Is there a gap in a chain that penalizes one entangled pair state?

Each site of an infinite chain has the states |0⟩, |1⟩, |2⟩, |3⟩, and H = Σhᵢ, where hᵢ acts on 2 consecutive sites as P₁, the projector on
P₁: 3|01⟩ − |13⟩ + |22⟩ + |30⟩
Bound Δ, the infimum of the positive spectrum over all finite defects and domain walls between zero-energy states.

All bounds are rounded outwards (lower ones down, upper ones up). The percentage after “at least” comes from the printed bounds, and is rounded down.

Up to period 3, the repeating patterns on which no term acts are 0, 1, 3, 02, 12, 23, 002, 021, 031, 032, 112, 123 and 233.

Upper bounds. H maps a finite defect in such patterns only to other shapes and positions of it, and any positive level among these is at least Δ (z is the Bloch phase per step, tried at ±1). A search of hundreds of defects for low levels gave these examples:
- …111 3 000…, …111 01 000… and …111 22 000… form a closed class, which travels in steps of 1. On it 12H = [[2−z−z⁻¹,−3+3z⁻¹,−1+z⁻¹], [−3+3z,9,3], [−1+z,3,1]]. At z = 1 there are 2 zero modes, and the next level is 5/6.
- …000 1 333…, …000 22 333… and …000 30 333… form a closed class, which travels in steps of 1. On it 12H = [[10−3z−3z⁻¹,3−z⁻¹,3−z⁻¹], [3−z,1,1], [3−z,1,1]]. At z = 1 there are 2 zero modes, and the next level is 1/2.

On 3 sites, h₁+h₂ splits the strings on which it acts into connected classes:
001 013 022 030 133 223 303 (and 1 more with this spectrum): [[9,−3,3,3,0,0,0], [−3,10,−1,−1,−3,3,3], [3,−1,1,1,0,0,0], [3,−1,1,1,0,0,0], [0,−3,0,0,1,−1,−1], [0,3,0,0,−1,1,1], [0,3,0,0,−1,1,1]]/12, eigenvalues 0 (×5), 3/4, 5/4
010 101 113 122 130 220 300 (and 1 more with this spectrum): [[9,0,0,0,−3,3,3], [0,9,−3,3,3,0,0], [0,−3,1,−1,−1,0,0], [0,3,−1,1,1,0,0], [−3,3,−1,1,2,−1,−1], [3,0,0,0,−1,1,1], [3,0,0,0,−1,1,1]]/12, eigenvalues 0 (×5), 11/12, 13/12

Lower bounds. Let εₘ be the least nonzero level of m consecutive terms with open ends. Terms more than 1 apart commute, so their products are ≥ 0, and ‖h‖ ≤ 1. Squaring the block and adding its translates, as Knabe did, then gives Δ ≥ (mεₘ − 1)/(m − 1). A semidefinite program also finds a γ for which H² − γH splits into positive m-term pieces and positive distant products, so Δ ≥ γ.
m | largest matrix | εₘ ≥ | in the class of | Knabe | unknowns in the program | γ | seconds
2 | 7 | 3/4 | 001 | 1/2 | 1 | 0.500000 | 0.02
3 | 28 | 0.6464 | 0001 | 0.4696 | – | not run | 0.02
4 | 58 | 0.5954 | 00001 | 0.460 | – | not run | 0.07
5 | 232 | 0.5669 | 000001 | 0.458 | – | not run | 0.3

A short certificate, checked exactly, is M = {h₁,h₂} + (1/4)h₁ + (1/4)h₂ ≥ 0, with h² = h. The anticommutators have total weight 1 at distance 1, as in H², and farther terms commute and have products ≥ 0. So the translates of M add up to at most H² − (1/2)H, and Δ ≥ 1/2. On each class of connected states on which a term acts, M is
001 013 022 030 133 223 303 (and 1 more with this spectrum): eigenvalues 0 (×6), 5/8
010 101 113 122 130 220 300 (and 1 more with this spectrum): eigenvalues 0 (×5), 11/72, 13/36

The certificate meets the last defect's level, so Δ = 1/2 exactly. The level ε₅ exceeds Δ by at least 13%.